Bose–Hubbard model on the honeycomb lattice with second neighbours at fixed chemical potential: moment bootstrap

Each site of the infinite honeycomb lattice with second neighbours (short bonds to first and long bonds to second neighbours) holds any number of bosons, n = b†b. A site has 3 short bonds and 6 long bonds.
H = −Σ_short (b_i†b_j + h.c.) − ¼ Σ_long (b_i†b_j + h.c.) + 3 Σ n_i(n_i − 1) − ½ Σ n_i.
Bound e, the lowest energy per site over all particle numbers.

Bounds and proved ranges are rounded outwards (lower ends down, upper ends up). Gaps come from the rounded bounds.

For a first lower bound, dropping (b_i − b_j)†(b_i − b_j) ≥ 0 from every bond leaves 3n(n − 1) − 5n on each site. For n = 0, 1, 2, … this convex function starts 0, −5, −4, 3, so e ≥ −5.

Trial states give the upper bounds −2.925 from a mean-field product with ⟨n⟩ = 1.09 and |⟨b⟩| = 0.98; −2.954 from a product of clusters of 4 sites.

The bootstrap works with the moments of a large periodic lattice's ground state, which stays a ground state when averaged over the space group, complex conjugation and the global phase. Let 1 be a neighbour of site 0 across a short bond and 2 be a neighbour across a long bond, and average over the choices. Then
e = −½⟨n⟩ + 3⟨b†²b²⟩ − 3⟨b₀†b₁⟩ − (3/2)⟨b₀†b₂⟩.
Minimizing this under constraints that the ground state obeys gives a lower bound. For any operators O, the matrix ⟨O†O′⟩ is positive (positivity), and ⟨[H, O]⟩ = 0 (stationarity). As no O can lower the energy, the matrix G(O, O′) = ½⟨O†[H, O′] + O′†[H, O]⟩ is positive too (stability). For example,
G(b, b) = ½⟨n⟩ − 6⟨b†²b²⟩ + 3⟨b₀†b₁⟩ + (3/2)⟨b₀†b₂⟩
G(b†, b†) = −1/2 + (23/2)⟨n⟩ + 6⟨b†²b²⟩ − 3⟨b₀†b₁⟩ − (3/2)⟨b₀†b₂⟩
G(n, n) = 3⟨b₀†b₁⟩ + (3/2)⟨b₀†b₂⟩
G(b², b²) = −5⟨b†²b²⟩ − 12⟨b†³b³⟩ + 6⟨b₀†²b₀b₁⟩ + 3⟨b₀†²b₀b₂⟩
G(b†b², b†b²) = −(11/2)⟨b†²b²⟩ − (35/2)⟨b†³b³⟩ − 6⟨b†⁴b⁴⟩ + 6⟨b₀†²b₀b₁⟩ + 3⟨b₀†²b₀b₂⟩ + 3⟨b₀†³b₀²b₁⟩ + (3/2)⟨b₀†³b₀²b₂⟩
G(b†², b†²) = 10 + 92⟨n⟩ + 77⟨b†²b²⟩ + 12⟨b†³b³⟩ − 12⟨b₀†b₁⟩ − 6⟨b₀†b₂⟩ − 6⟨b₀†²b₀b₁⟩ − 3⟨b₀†²b₀b₂⟩
G(b, b†b²) = −(11/2)⟨b†²b²⟩ − 6⟨b†³b³⟩ + 3⟨b₀†²b₀b₁⟩ + (3/2)⟨b₀†²b₀b₂⟩

The first rung is positivity for the operators 1, b₀², b₀³, and b, b† and n on site 0 and its 9 neighbours. Later rungs add stationarity and stability, which grow with the moments in use, and these groups of operators with their adjoints (not counting any that the first rung has):
hops (18 operators): b_i†b_j, n_j on bonds at site 0
cubics (92 operators): b_i, n_i b_i, n_i b_j, b_i†b_j² on the hops' bonds
pairs (37 operators): b_i², b_i b_j there
quartics (55 operators): b_i†²b_i², b_i†²b_i b_j, n_i n_j there
integers: ⟨O†(n₀ − m)(n₀ − m − 1)O′⟩ is positive, for m = 0…3 and O of degree 2 or less
Each dual certificate is checked in interval arithmetic. Its residual is controlled by a priori bounds ⟨b†ᵏbᵏ⟩ ≤ 1.9, 1.6, 1.7, 2.2, … for k = 1, 2, …, which follow from G(bᵏ, bᵏ) ≥ 0.

Each row keeps the earlier constraints. Where there was a choice, the first column shows the gap that each candidate would leave, and the best was taken. Gaps to −2.954 are relative to the size of the best trial state's hopping energy, which is 4.34.
gap if added | added | moments | largest matrix | e ≥ | gap | seconds (other candidates excluded)
– | first rung | 15 | 11 | −5.334 | 55% | 0.03
– | stationarity and stability | 27 | 11 | −5.334 | 55% | 0.04
hops 9.2%, cubics 9.2%, pairs 55%, quartics 38%, integers 47% | cubics | 179 | 56 | −3.352 | 9.2% | 0.2
hops 5.1%, pairs 7.9%, quartics 5.1%, integers 6.3% | hops | 335 | 56 | −3.177 | 5.1% | 0.5
pairs 4.7%, quartics 3.7%, integers 4.3% | quartics | 2051 | 84 | −3.116 | 3.7% | 22
pairs 3.7%, integers 3.7% | pairs | 2051 | 84 | −3.115 | 3.7% | 20
– | integers | 2051 | 84 | −3.114 | 3.7% | 24
The last rung has 117 stationarity equations. Its gap is 6.3% without stability, 5.0% without hops, 4.3%* without quartics, 4.0% without cubics and still 3.7% without any one of pairs, integers or stationarity. An asterisk means that the solver stalled short of the optimum, and the entry is the best that was certified with those constraints or some of them.

Some optimal moments of the first and last rungs follow. They are uncertified, and quantities at an optimum use their unrounded values. Extremizing a moment on the last rung, with the energy held below the best trial state's, proves a range for it. A dash marks a first-rung moment that isn't in e, or a range that wasn't calculated.
moment | first rung | last rung | proved range
⟨n⟩ | 1.33 | 1.11 | 0.99 to 1.19
⟨b†²b²⟩ | 0.44 | 0.63 | 0.45 to 0.74
⟨b₀†b₁⟩ | 1.33 | 1.00 | 0.85 to 1.06
⟨b₀†b₂⟩ | 1.333 | 0.976 | –
⟨n₀n₁⟩ | – | 1.155 | –
⟨b†³b³⟩ | – | 0.177 | –
At the last optimum, G(b, b†b²)² ≤ G(b, b) G(b†b², b†b²) reads 0.956² ≤ 1.22 × 1.77. The bounds leave open whether the density is exactly 1. In all, −3.114 ≤ e ≤ −2.954. Fitted to the last rung's moments, the operator A ≈ b₀ + 0.54n₀b₀ − 0.76 Σ_short b_j + 0.22 Σ_long b_j + 0.027n₀ Σ_short b_j − 0.012n₀ Σ_long b_j − 0.45 Σ_short n_j b_j + 0.13 Σ_long n_j b_j has ⟨A†A⟩ = 0.00017 before rounding, against 1.1 for its first term alone, so its square is a nearly tight constraint.

With stationarity, stability, cubics, hops and quartics added, at other chemical potentials:
coefficient of Σ n | e ≥ | trial state's e | ⟨n⟩
5/2 | −0.615 | −0.526 | 0.39 to 0.61
1 | −1.66 | −1.52 | 0.70 to 0.92
−2 | −4.99 | −4.79 | 1.25 to 1.46
−7/2 | −7.25 | −7.03 | 1.51 to 1.72